The monomer–dimer gas on a two-dimensional net with coordination 3 and 4

The infinite net has sites A to E in each cell (r₁,r₂). The bonds are A–B, A–C, A–C(0,−1), A–E(0,−1), B–D, B–E, B–E(0,−1), C–D(−1,0), D–E and their translates, where a bare letter means cell 0. Dimers cover bonds, no two sharing a site, with activity z = 2. Bound the pressure p = lim (ln Z)/N per site.

Bounds are rounded outwards (lower ones down, upper ones up). Gaps and percentages come from the printed numbers.

By Heilmann–Lieb the matching polynomial's roots are real, with squares x ≤ 4(4 − 1) = 12. So p is the mean of g(x) = ½ ln(1 + 2x), whose derivatives alternate in sign. By Godsil, ⟨xᵏ⟩ counts closed walks of length 2k on the tree of self-avoiding paths.

From A, the paths of 1, 2, … steps number 4, 10, 24, 60, 142, and the closed walks of 2, 4, … steps 4, 4² + 2×3 + 2×2 = 26, 4³ + 2×4×10 + 2×3² + 2×2² + 24 = 194, then 1550 and 12906.
From B or E, the paths of 1, 2, … steps number 4, 11, 24, 57, 139, and the closed walks of 2, 4, … steps 4, 4² + 3×3 + 2 = 27, 4³ + 2×4×11 + 3×3² + 2² + 24 = 207, then 1683 and 14165.
From C, the paths of 1, 2, … steps number 3, 8, 22, 54, 128, and the closed walks of 2, 4, … steps 3, 3² + 2×3 + 2 = 17, 3³ + 2×3×8 + 2×3² + 2² + 22 = 119, then 923 and 7585.
From D, the paths of 1, 2, … steps number 3, 8, 22, 54, 124, and the closed walks of 2, 4, … steps 3, 3² + 2×3 + 2 = 17, 3³ + 2×3×8 + 2×3² + 2² + 22 = 119, then 923 and 7577.
With two rings of 3 bonds per cell, the mean first departs from that on the tree of all non-reversing paths at k = 3: 858/5 − 6×2/5 = 846/5.

For k = 0, 1, …, the moments mₖ = ⟨xᵏ⟩ begin 1, 18/5, 114/5, 846/5, 6762/5, 56398/5, 483462/5, 4224322/5. The means of (12 − x)xᵏ begin 42/5, 102/5, 522/5, 678, 24746/5, 193314/5.

A Gauss, Radau or Lobatto rule replaces the spectrum by a few weighted nodes with the same moments up to order K, fixing none, one or both ends of x's range as nodes. The others are the roots of a polynomial that is orthogonal under the weight which vanishes at those ends. The rule integrates a Hermite interpolant of g, whose remainder has one sign, so rules with a node at 0 give lower bounds and the others upper bounds.
K = 1: Lobatto gives (7/10) g(0) + (3/10) g(12), so p ≥ 0.482.
   Gauss gives g(18/5), so p ≤ 1.053.
K = 2: Radau gives (41/95) g(0) + (54/95) g(19/3), so p ≥ 0.743.
   Radau gives (294/335) g(17/7) + (41/335) g(12) ≈ 0.776 + 0.197, so p ≤ 0.973.
K = 3: Lobatto gives (32/87) g(0) + 0.5792 g(87/17) + (31/585) g(12) ≈ 0 + 0.7006 + 0.0853, so p ≥ 0.785.
   Gauss, from the roots of 41x² − 363x + 372, gives 0.6274 g(1.183) + 0.37256 g(7.6708) ≈ 0.3807 + 0.5204, so p ≤ 0.902.
K = 4: Radau, from the roots of 31x² − 351x + 766, gives (523/1915) g(0) + 0.4585 g(2.952) + 0.26838 g(8.3706) ≈ 0 + 0.4429 + 0.3859, so p ≥ 0.828.
   Radau, from the roots of 80x² − 619x + 509, gives 0.5660 g(0.9354) + 0.4113 g(6.802) + 0.02273 g(12) ≈ 0.2984 + 0.5514 + 0.0366, so p ≤ 0.887.
K = 5: Lobatto, from the roots of 1527x² − 15719x + 29694, gives 0.24747 g(0) + 0.43517 g(2.493) + 0.30796 g(7.801) + 0.0093973 g(12) ≈ 0 + 0.389 + 0.433 + 0.015, so p ≥ 0.837.
   Gauss, from the roots of 1569x³ − 21553x² + 72306x − 34368, gives 0.4450 g(0.5673) + 0.3479 g(4.406) + 0.2071 g(8.763) ≈ 0.1687 + 0.3972 + 0.3023, so p ≤ 0.869.
K = 6: Radau, from the roots of 17184x³ − 278487x² + 1272375x − 1424942, gives 0.2010 g(0) + 0.3616 g(1.663) + 0.2711 g(5.534) + 0.1663 g(9.009) ≈ 0 + 0.2648 + 0.3376 + 0.2449, so p ≥ 0.847.
   Radau, from the roots of 110226x³ − 1404642x² + 4232353x − 1717691, gives 0.41144 g(0.4792) + 0.34310 g(3.878) + 0.24162 g(8.386) + 0.0038415 g(12) ≈ 0.1383 + 0.3722 + 0.3476 + 0.0062, so p ≤ 0.865.

Gaps are relative to the last row's midpoint, p ≈ 0.855, and some odd K are skipped.
K | p ≥ | p ≤ | gap/p
6 | 0.847 | 0.865 | 2.1%
7 | 0.8495 | 0.8591 | 1.1%
8 | 0.8525 | 0.8580 | 0.64%
10 | 0.8541 | 0.8560 | 0.22%
12 | 0.85466 | 0.85530 | 0.075%
14 | 0.85484 | 0.85507 | 0.027%
16 | 0.854907 | 0.854989 | 0.0096%
These rules and 16 exact moments took 0.6 s. The Mayer series begins 18/5 − 114/5 + 1128/5 − 13524/5 ≈ −2498, with growing terms. At K = 8, knowing only x ≤ 24 gives p ≤ 0.8586, and having no ceiling p ≤ 0.8591, which multiply the gap by 1.1 and 1.2.

The covered share of the sites is ρ = ⟨zx/(1 + zx)⟩. Its derivatives in x alternate too, and the rules without the top node are Padé approximants. These are the first few.
ρ ≤ 18z/(5 + 18z) ≤ 0.8781
ρ ≥ 54z/(15 + 95z) ≥ 0.5268
ρ ≤ (738z + 1860z²)/(205 + 1815z + 1860z²) ≤ 0.7908
ρ ≥ (558z + 2784z²)/(155 + 1755z + 3830z²) ≥ 0.6453
ρ ≤ (28242z + 209088z² + 171840z³)/(7845 + 107765z + 361530z² + 171840z³) ≤ 0.7449
K = 16 gives 0.70878 ≤ ρ ≤ 0.70939. The Bethe approximation, which ignores rings, gives p ≈ 0.8600, and that lies 0.59% of p above the upper bound.